Building the Kantorovich potential of seven electrons on 13 sites of a face-centred cubic lattice

A finite lattice model has seven electrons, at most one per site. With coordinates in units of 1/√2, the sites are A (0,3,0), B (0,2,1), C (2,2,1), D (1,0,2), E (0,1,2), F (2,1,2), G (1,2,2), H (0,3,2), J (2,3,2), K (1,1,3), L (0,2,3), M (1,3,3), P (1,2,4). The Coulomb pair energy 100/r is rounded to w = 100, 71, 58, 50, 45, 41, 38, 33 at squared distances r² = 1, 2, 3, 4, 5, 6, 7, 9. The mean occupations are ρ = A 0.3, B 0.4, C 0.4, D 0.3, E 0.35, F 0.35, G 0.7, H 0.7, J 0.7, K 0.45, L 0.7, M 0.95, P 0.7. A plan is a mixture of configurations (lists of occupied sites) with these means, and V is the least mean repulsion of any plan. No quantum state with these occupations has less.

The pair energies are
    B  C  D   E   F   G   H   J   K   L   M   P
A 100 58 38  50  41  58  71  50  38  45  45  33
B     71 58 100  58 100 100  58  58  71  58  45
C        58  58 100 100  58 100  58  50  58  45
D           100 100  71  45  45 100  58  45  50
E                71 100  71  50 100 100  58  58
F                   100  50  71 100  58  58  58
G                       100 100 100 100 100  71
H                            71  58 100 100  58
J                                58  58 100  58
K                                   100  71 100
L                                       100 100
M                                           100

Given any potential u on the sites, call a configuration's repulsion minus its sum of u its net energy. If c is the lowest of the 1716 net energies, averaging gives V ≥ c + Σ u_i ρ_i. Start from the Hartree potential Σ_{j≠i} w_ij ρ_j, rounded: u = A 346, B 474, C 447, D 404, E 498, F 466, G 588, H 492, J 456, K 516, L 525, M 496, P 442. The lowest is AEFHJLP, with c = 1322 − 346 − 498 − 466 − 492 − 456 − 525 − 442 = −1903, so V ≥ −1903 + 3386.3 = 1483.3.

If every lowest configuration has at most k electrons in a set S, but ρ(S) > k, raising u on S by δ gains δ(ρ(S) − k), until a fuller configuration ties. Each step scans many sets for an S with a large gain. It lists the configurations that are lowest, then one that ties with them soonest and its present net energy.
1. S = GHLM has ρ = 3.05 but gets 2 from AEFHJLP. BCFHKLM has 3 there, at 1535 − 474 − 447 − 466 − 492 − 516 − 525 − 496 = −1881, so δ = 22. Now u = (346, 474, 447, 404, 498, 466, 610, 514, 456, 516, 547, 518, 442), c = −1947, V ≥ 1506.4.
2. S = BEGJKLMP has ρ = 4.95 but gets 4 from AEFHJLP, BCFHKLM. ACEGKLM has 5 there, at 1547 − 346 − 447 − 498 − 610 − 516 − 547 − 518 = −1935, so δ = 12. Now u = (346, 486, 447, 404, 510, 466, 622, 514, 468, 528, 559, 530, 454), c = −1995, V ≥ 1517.8.
3. S = CHJMP has ρ = 3.45 but gets at most 3 from ACEGKLM, AEFGJLP, AEFHJLP, BCFHKLM, BFHJKLM. BCEHKMP has 4 there, at 1483 − 486 − 447 − 510 − 514 − 528 − 530 − 454 = −1986, so δ = 9. Now u = (346, 486, 456, 404, 510, 466, 622, 523, 477, 528, 559, 539, 463), c = −2022, V ≥ 1521.85.
4. S = GJM has ρ = 2.35 but gets at most 2 from AEFHJLP, BCEHKMP, BCFHKLM, BFHJKLM. AEFGJLM has 3 there, at 1513 − 346 − 510 − 466 − 622 − 477 − 559 − 539 = −2006, so δ = 16. Now u = (346, 486, 456, 404, 510, 466, 638, 523, 493, 528, 559, 555, 463), c = −2054, V ≥ 1527.45.
5. S = ACHJLMP has ρ = 4.45 but gets at most 4 from AEFGJLM, BDGJKLM, BFHJKLM. CEHJKLM has 5 there, at 1577 − 456 − 510 − 523 − 493 − 528 − 559 − 555 = −2047, so δ = 7. Now u = (353, 486, 463, 404, 510, 466, 638, 530, 500, 528, 566, 562, 470), c = −2082, V ≥ 1530.6.
6. S = CFGHJMP has ρ = 4.5 but gets 4 from AEFGJLM, BFHJKLM, CEHJKLM. CEGHKMP has 5 there, at 1622 − 463 − 510 − 638 − 530 − 528 − 562 − 470 = −2079, so δ = 3. Now u = (353, 486, 466, 404, 510, 469, 641, 533, 503, 528, 566, 565, 473), c = −2094, V ≥ 1532.1.
7. S = ABCJMP has ρ = 3.45 but gets 3 from AEFGJLM, BFHJKLM, CEGHKMP, CEHJKLM. BCDGLMP has 4 there, at 1509 − 486 − 466 − 404 − 641 − 566 − 565 − 473 = −2092, so δ = 2. Now u = (355, 488, 468, 404, 510, 469, 641, 533, 505, 528, 566, 567, 475), c = −2100, V ≥ 1533.
8. S = HLMP has ρ = 3.05 but gets at most 3 from AEFGJLM, BCDGLMP, BDGJLMP, BFHJKLM, CEGHKMP, CEHJKLM. CDGHLMP has 4 there, at 1567 − 468 − 404 − 641 − 533 − 566 − 567 − 475 = −2087, so δ = 13. Now u = (355, 488, 468, 404, 510, 469, 641, 546, 505, 528, 579, 580, 488), c = −2139, V ≥ 1533.65.
9. S = ACFGJKLMP has ρ = 5.25 but gets 5 from BCDGLMP, BDGJLMP, BFHJKLM, CDGHLMP, CEGHKMP, CEHJKLM. ACEGLMP has 6 there, at 1487 − 355 − 468 − 510 − 641 − 579 − 580 − 488 = −2134, so δ = 5. Now u = (360, 488, 473, 404, 510, 474, 646, 546, 510, 533, 584, 585, 493), c = −2164, V ≥ 1534.9.
10. S = AGJKM has ρ = 3.1 but gets at most 3 from ACEGLMP, BCDGLMP, BDGJLMP, BFHJKLM, CDGHLMP, CEGHKMP, CEHJKLM. ACGHKLM has 4 there, at 1568 − 360 − 473 − 646 − 546 − 533 − 584 − 585 = −2159, so δ = 5. Now u = (365, 488, 473, 404, 510, 474, 651, 546, 515, 538, 584, 590, 493), c = −2179, V ≥ 1535.4.
11. S = ACDFHJMP has ρ = 4.4 but gets 4 from ACEGLMP, ACGHKLM, BDGJLMP, BFHJKLM, CEGHKMP, CEHJKLM. ACEGHMP has 5 there, at 1450 − 365 − 473 − 510 − 651 − 546 − 590 − 493 = −2178, so δ = 1. Now u = (366, 488, 474, 405, 510, 475, 651, 547, 516, 538, 584, 591, 494), c = −2183, V ≥ 1535.8.
12. S = HLMP has ρ = 3.05 but gets 3 from ACEGHMP, ACEGLMP, ACGHKLM, ADGHJLP, AEFGHMP, BDGJLMP, BFHJKLM, CEGHKMP, CEHJKLM. CDGHLMP has 4 there, at 1567 − 474 − 405 − 651 − 547 − 584 − 591 − 494 = −2179, so δ = 4. Now u = (366, 488, 474, 405, 510, 475, 651, 551, 516, 538, 588, 595, 498), c = −2195, V ≥ 1536.
13. S = CFGJM has ρ = 3.1 but gets at most 3 from ACEGHMP, ACEGLMP, ACGHKLM, ADGHJLP, AEFGHMP, BDGJLMP, BFHJKLM, CDGHLMP, CEGHKMP, CEHJKLM. EFGHJMP has 4 there, at 1603 − 510 − 475 − 651 − 551 − 516 − 595 − 498 = −2193, so δ = 2. Now u = (366, 488, 476, 405, 510, 477, 653, 551, 518, 538, 588, 597, 498), c = −2201, V ≥ 1536.2.
14. S = ACDFJKP has ρ = 3.2 but gets 3 from ACEGHMP, ACEGLMP, ACGHKLM, AEFGHMP, BDGJLMP, BFHJKLM, CDGHLMP, CEGHKMP, CEHJKLM, EFGHJMP. ACDGLMP has 4 there, at 1383 − 366 − 476 − 405 − 653 − 588 − 597 − 498 = −2200, so δ = 1. Now u = (367, 488, 477, 406, 510, 478, 653, 551, 519, 539, 588, 597, 499), c = −2204, V ≥ 1536.4.

The lowest configurations can now be mixed into ρ, and such a plan attains the bound:
probability | configuration | repulsion | sum of u
0.2 | BDGJLMP | 1546 | 3750
0.2 | BFHJKLM | 1556 | 3760
0.1 | ACGHKLM | 1568 | 3772
0.1 | CEHJKMP | 1488 | 3692
0.1 | EFGHJMP | 1603 | 3807
0.05 | ACEGHMP | 1450 | 3654
0.05 | ACEGLMP | 1487 | 3691
0.05 | ADGJLMP | 1425 | 3629
0.05 | AFGHJLP | 1451 | 3655
0.05 | CDGHLMP | 1567 | 3771
0.05 | CEGHKMP | 1622 | 3826
Hence V = 0.2·1546 + 0.2·1556 + 0.1·1568 + 0.1·1488 + 0.1·1603 + 0.05·1450 + 0.05·1487 + 0.05·1425 + 0.05·1451 + 0.05·1567 + 0.05·1622 = 1536.4, which is 157.24 below the mean field, Σ_{i<j} w_ij ρ_i ρ_j ≈ 1693.64. Relative to that 157.24, the gap was 34% initially, 9.3% after step 3, 2.2% after step 7, 0.38% after step 11 and 0.13% after step 13.

An error in the potential leaves the bound valid, at this price:
change | a lowest configuration | change in c | change in Σ u_i ρ_i | loss
u_M + 5 | ACDGLMP | −5 | 4.75 | 0.25
u_M − 5 | AFGHJLP | 0 | −4.75 | 4.75
u_J + 5 | ADGJLMP | −5 | 3.5 | 1.5
u_J − 5 | ACDGLMP | 0 | −3.5 | 3.5
u_K + 5 | ACGHKLM | −5 | 2.25 | 2.75
u_K − 5 | ACDGLMP | 0 | −2.25 | 2.25
u_E + 5 | ACEGHMP | −5 | 1.75 | 3.25
u_E − 5 | ACDGLMP | 0 | −1.75 | 1.75